An electron on a dipole of charges ±1 at a separation of 1.5 in a magnetic field of 2: a lower bound from the local energy, built term by term

An electron moves around two fixed point charges on the z axis: A, of charge 1, at z = −0.75, and B, of charge −1, at z = 0.75. Its distances are a from A, b from B and ρ from the axis. A magnetic field of strength 2 is parallel to z. In the symmetric gauge, and with spin left out, it adds 2²/8 times the squared distance from the axis. E is the lowest level with angular momentum 0 about the z axis. In atomic units, without the constant Coulomb energy between A and B,
  H = −∇²/2 + V, with V = −1/a + 1/b + ρ²/2.
A large variational calculation gives E ≈ 0.581227 (computed), and the continuum starts at 1. The task is to prove a lower bound without a basis set.

Use the prolate spheroidal coordinates λ = 2(a + b)/3 and μ = 2(a − b)/3, and let p = λ² − μ², so that λ ≥ 1, −1 ≤ μ ≤ 1 and V = 9(1 − μ²)(λ² − 1)/32 + 8μ/(3p). The lowest state is unique and has no nodes, so it is a function of λ and μ. With Δ = ∇²,
  |∇λ|² = 16(λ² − 1)/(9p), |∇μ|² = 16(1 − μ²)/(9p), ∇λ·∇μ = 0, Δλ = 32λ/(9p), Δμ = −32μ/(9p).

The local energy of φ = exp(−S) is
  W = Hφ/φ = V + ΔS/2 − |∇S|²/2.
For any state ψ of this form, integration by parts gives ⟨ψ|H − W|ψ⟩ = ∫|∇ψ − ψ∇φ/φ|²/2 ≥ 0, so E ≥ inf W (Barta's inequality). Here S must be finite inside the region. It may have cusps, but no kink across a surface, which would add a delta function to W. W is concave in the coefficients of S, so optimizing them is a convex problem with one constraint for each configuration, and only a few constraints are active. Adding a multiple of f to S changes W at the rate Δf/2 − ∇S·∇f. It can raise the best bound by at most its coefficient times the sum of these rates, weighted by the active constraints' Lagrange multipliers. Limits are for ε → 0⁺. Where W diverges, the constraint is that its leading coefficient is not negative, and the rates are those of that coefficient. The rates use the printed coefficients. Multipliers and optimized values are only computed. The multipliers add up to 1, apart from those where W diverges, and negligible ones are left out. “Proved” means that W ≥ the bound, with its denominators cleared, was verified rigorously for all configurations by Bernstein subdivision. Proved bounds are rounded down, and the gaps and their percentages come from the bounds and E as printed.

Start with S = αλ + βμ, for which
  W = −8α²(λ² − 1)/(9p) − 8β²(1 − μ²)/(9p) + 9(1 − μ²)(λ² − 1)/32 + 16αλ/(9p) + 8(3 − 2β)μ/(9p).
With β = 1 and α = 0.53, E ≥ −0.27 is proved, which leaves a gap of 0.85 to the computed E.
At the optimum, the active constraints are:
  (1) λ = 901, μ = 1 (on the axis, 680 from B): multiplier 0.75
  (2) λ = 1, μ = −0.62 (between A and B, 0.29 from A): W = −8β²/9 + 40000α/13851 + 24800β/13851 − 12400/4617, multiplier 0.25
Constraint (1) lies on μ = 1, where
  W = −8α²/9 + 8(3 − 2β)/(9(λ² − 1)) + 16αλ/(9(λ² − 1)).

Each new term comes from a scan of simple ones, with constants sized from the variational wave function. Every candidate in turn is added, with all the coefficients roughly optimized, and one is picked by how much of the gap it closes, with a penalty for a long Δf. The other candidates shown are sampled afterwards, favouring those that gain, but leaving out any that beat it or nearly tie. Pairs of the candidates shown are tried too, though some may be skipped. A pair is kept only if it looks clearly better than those tried that include the term picked and have no tiny coefficient. The search also tries dropping a term that it added earlier, or changing any constant in it. These tries are reported only when they are adopted.

Round 1. About 70 candidates are tried for a term γf, including these:
  f = λ(1 − μ²)(λ² − 1)/(2 + λ), Δf = (−32(3λ − 5λ³ − λμ² + 3λ³μ²)/(2 + λ) − 32(1 − 5λ² − μ² + 4λ⁴ + 5λ²μ² − 4λ⁴μ²)/(2 + λ)² + 32(λ − 2λ³ − λμ² + λ⁵ + 2λ³μ² − λ⁵μ²)/(2 + λ)³)/(9p).
  f = μ⁶, Δf = 32(5μ⁴ − 7μ⁶)/(3p).
  f = ln(2 + λ + μ), Δf = (32(λ − μ)/(2 + λ + μ) + 16(μ² − λ²)/(2 + λ + μ)²)/(9p).
  f = μ²(1 − μ²)(λ² − 1), Δf = −32(1 − λ² − 8μ² + 6λ²μ² + 9μ⁴ − 7λ²μ⁴)/(9p).
With all the coefficients optimized again:
  f | rates at (1), (2) | weighted sum | best γ | bound
  λ(1 − μ²)(λ² − 1)/(2 + λ) | 3.5, 1.2 | 2.9 | 0.27 | 0.46
  μ⁶ | −0.000013, 3.9 | 0.97 | no gain (meaning under about 1% of what is left to gain)
  ln(2 + λ + μ) | −0.0010, 1.1 | 0.27 | 0.81 | −0.08
  μ²(1 − μ²)(λ² − 1) | 3.6, 1.4 | 3.1 | 0.16 | 0.17
Keep λ(1 − μ²)(λ² − 1)/(2 + λ), so that S = αλ + βμ + γλ(1 − μ²)(λ² − 1)/(2 + λ).
With γ = 0.27, β = 0.9 and α = 0.67, E ≥ 0.46 is proved, which leaves a gap of 0.12.
At the optimum, the active constraints are:
  (1) λ = 2.38, μ = −0.82 (1.2 from A): multiplier 0.78
  (2) λ = 1, μ = −0.56 (between A and B, 0.33 from A): multiplier 0.22
Constraint (2) lies on λ = 1, where
  W = 32γ/27 − 8β²/9 + 16α/(9(1 − μ²)) + 8(3 − 2β)μ/(9(1 − μ²)).

Round 2. About 70 candidates are tried for a term δf, including these:
  f = ln(λ), Δf = 16(1/λ² + 1)/(9p).
  f = μ/λ, Δf = −32(μ/λ³ + μ/λ)/(9p).
  f = 1/(3 − μ), Δf = (32(1 − μ²)/(3 − μ)³ − 32μ/(3 − μ)²)/(9p).
  f = μ², Δf = 32(1 − 3μ²)/(9p).
With all the coefficients optimized again:
  f | rates at (1), (2) | weighted sum | best δ | bound
  ln(λ) | −0.45, 2.6 | 0.22 | 0.077 | 0.473
  μ/λ | −0.18, 1.3 | 0.15 | 0.054 | 0.468
  1/(3 − μ) | 0.0059, 0.028 | 0.011 | 5.8 | 0.515
  μ² | 0.025, 1.9 | 0.44 | 0.12 | 0.509
Keep 1/(3 − μ), so that S = αλ + βμ + γλ(1 − μ²)(λ² − 1)/(2 + λ) + δ/(3 − μ).
With δ = 5.8, γ = 0.28, β = 0.55 and α = 0.61, E ≥ 0.513 is proved, which leaves a gap of 0.068.
The search went further, but those steps are left out, as each gained little or was not proved.

In all, S = 0.61λ + 0.55μ + 0.28λ(1 − μ²)(λ² − 1)/(2 + λ) + 5.8/(3 − μ)
gives E ≥ 0.513. The gap is 8.0% of the first one, and 16% of the binding energy.